The band edge of a layered potential

(a) A particle on the line has H = −d²/dx² + V (ħ²/2m = 1). V is periodic, and each period has layers of widths w = (1, 1/2, 1/4, 1, 1) and heights h = (0, 2, 0, 4, 1). Enclose the bottom E₀ of the spectrum.
(b) As in (a), with h = (0, 2, 0, 10, 1).
(c) As in (a), with h = (0, 2, 0, 16, 1).

Bounds are rounded outwards (lower ones down, upper ones up), the free gap is rounded down, and the rank-one test's sum is rounded up. Percentages come from the rounded numbers as printed.

(a) The bottom belongs to a periodic function, and H ≥ V + W′ − W² for any W. The mean of V is μ = (1 + 4 + 1)/(15/4) = 8/5, an upper bound. With W′ = μ − V, W passes the interfaces at 0, 8/5, 7/5, 9/5, −3/5, 0 plus a constant, so centring it gives E₀ ≥ 8/5 − (6/5)² = 4/25 = 0.16.

On one period −d²/dx² ≥ Δ(1 − |1⟩⟨1|), with Δ ≤ 4π²/(Σw)², the free gap, and |1⟩ the normalized constant. By Cauchy–Schwarz, H ≥ E if E < Δ and Σw/(h + Δ − E) ≤ Σw/Δ. Here 64π²/225 > 11/4 = Δ, and E = 15/16 passes the rank-one test: 16/29 + 8/61 + 4/29 + 16/93 + 16/45 ≤ 1.349 ≤ 15/11. So E₀ ≥ 15/16 > 0.937.

For an upper bound let g be periodic with mean zero and g″ = V − μ, so that ∫Vg = −∫g′². At depth t in each layer, the first-order correction is
  g = 1/2 + 3t/5 − 4t²/5: ∫g′² = 19/75, ∫g² = 437/1500
  g = 3/10 − t + t²/5: ∫g′² = 61/150, ∫g² = 4/375
  g = −3/20 − 4t/5 − 4t²/5: ∫g′² = 19/75, ∫g² = 229/12000
  g = −2/5 − 6t/5 + 6t²/5: ∫g′² = 12/25, ∫g² = 46/125
  g = −2/5 + 6t/5 − 3t²/10: ∫g′² = 21/25, ∫g² = 39/500
In all ∫g′² = 67/30, ∫g² = 1841/2400 and ∫(V − μ)g² = 43/125. So 1 + (2/3)g gives E₀ ≤ 8/5 + (−268/135 + 172/1125)/(15/4 + 1841/5400) < 1.153.

So 0.937 ≤ E₀ ≤ 1.153, a gap of 46% of the depth below V's mean (0.465). Numerically (uncertified) E₀ ≈ 1.1346. On the same scale the lower bounds 0.160 and 0.937 miss it by 210% and 42%, and the upper bounds 1.600 and 1.153 by 100% and 4.0%.

(b) The mean of V is μ = (1 + 10 + 1)/(15/4) = 16/5, an upper bound. With W′ = μ − V, W passes the interfaces at 0, 16/5, 19/5, 23/5, −11/5, 0 plus a constant, so centring it gives E₀ ≥ 16/5 − (17/5)² = −209/25 = −8.36, no better than min V.

Here 64π²/225 > 11/4 = Δ, and E = 11/10 passes the rank-one test: 20/33 + 10/73 + 5/33 + 20/233 + 20/53 ≤ 1.3578 ≤ 15/11. So E₀ ≥ 11/10 = 1.1.

At depth t in each layer, the first-order correction is
  g = 151/120 + 6t/5 − 8t²/5: ∫g′² = 76/75, ∫g² = 128389/72000
  g = 103/120 − 2t − 3t²/5: ∫g′² = 133/50, ∫g² = 14789/144000
  g = −7/24 − 13t/5 − 8t²/5: ∫g′² = 679/300, ∫g² = 33799/288000
  g = −25/24 − 17t/5 + 17t²/5: ∫g′² = 289/75, ∫g² = 63623/24000
  g = −25/24 + 17t/5 − 11t²/10: ∫g′² = 427/75, ∫g² = 4261/8000
In all ∫g′² = 929/60, ∫g² = 99587/19200 and ∫(V − μ)g² = 11981/1125. So 1 + (1/2)g gives E₀ ≤ 16/5 + (−929/80 + 11981/4500)/(15/4 + 99587/76800) < 1.43.

So 1.10 ≤ E₀ ≤ 1.43, a gap of 18% of the depth below V's mean (1.85). Numerically (uncertified) E₀ ≈ 1.355. On the same scale the lower bounds −8.36 and 1.10 miss it by 525% and 14%, and the upper bounds 3.20 and 1.43 by 100% and 4.1%.

(c) The mean of V is μ = (1 + 16 + 1)/(15/4) = 24/5, an upper bound. With W′ = μ − V, W passes the interfaces at 0, 24/5, 31/5, 37/5, −19/5, 0 plus a constant, so centring it gives E₀ ≥ 24/5 − (28/5)² = −664/25 = −26.56, no better than min V.

Here 64π²/225 > 11/4 = Δ, and E = 9/8 passes the rank-one test: 8/13 + 4/29 + 2/13 + 8/141 + 8/21 ≤ 1.345 ≤ 15/11. So E₀ ≥ 9/8 > 1.12.

At depth t in each layer, the first-order correction is
  g = 121/60 + 9t/5 − 12t²/5: ∫g′² = 57/25, ∫g² = 81761/18000
  g = 17/12 − 3t − 7t²/5: ∫g′² = 1039/150, ∫g² = 10591/36000
  g = −13/30 − 22t/5 − 12t²/5: ∫g′² = 157/25, ∫g² = 10783/36000
  g = −101/60 − 28t/5 + 28t²/5: ∫g′² = 784/75, ∫g² = 42127/6000
  g = −101/60 + 28t/5 − 19t²/10: ∫g′² = 1117/75, ∫g² = 2789/2000
In all ∫g′² = 245/6, ∫g² = 8131/600 and ∫(V − μ)g² = 221731/4500. So 1 + (1/3)g gives E₀ ≤ 24/5 + (−1225/54 + 221731/40500)/(15/4 + 8131/5400) < 1.53.

So 1.12 ≤ E₀ ≤ 1.53, a gap of 12% of the depth below V's mean (3.37). Numerically (uncertified) E₀ ≈ 1.433. On the same scale the lower bounds −26.56 and 1.12 miss it by 831% and 9.3%, and the upper bounds 4.80 and 1.53 by 100% and 2.9%.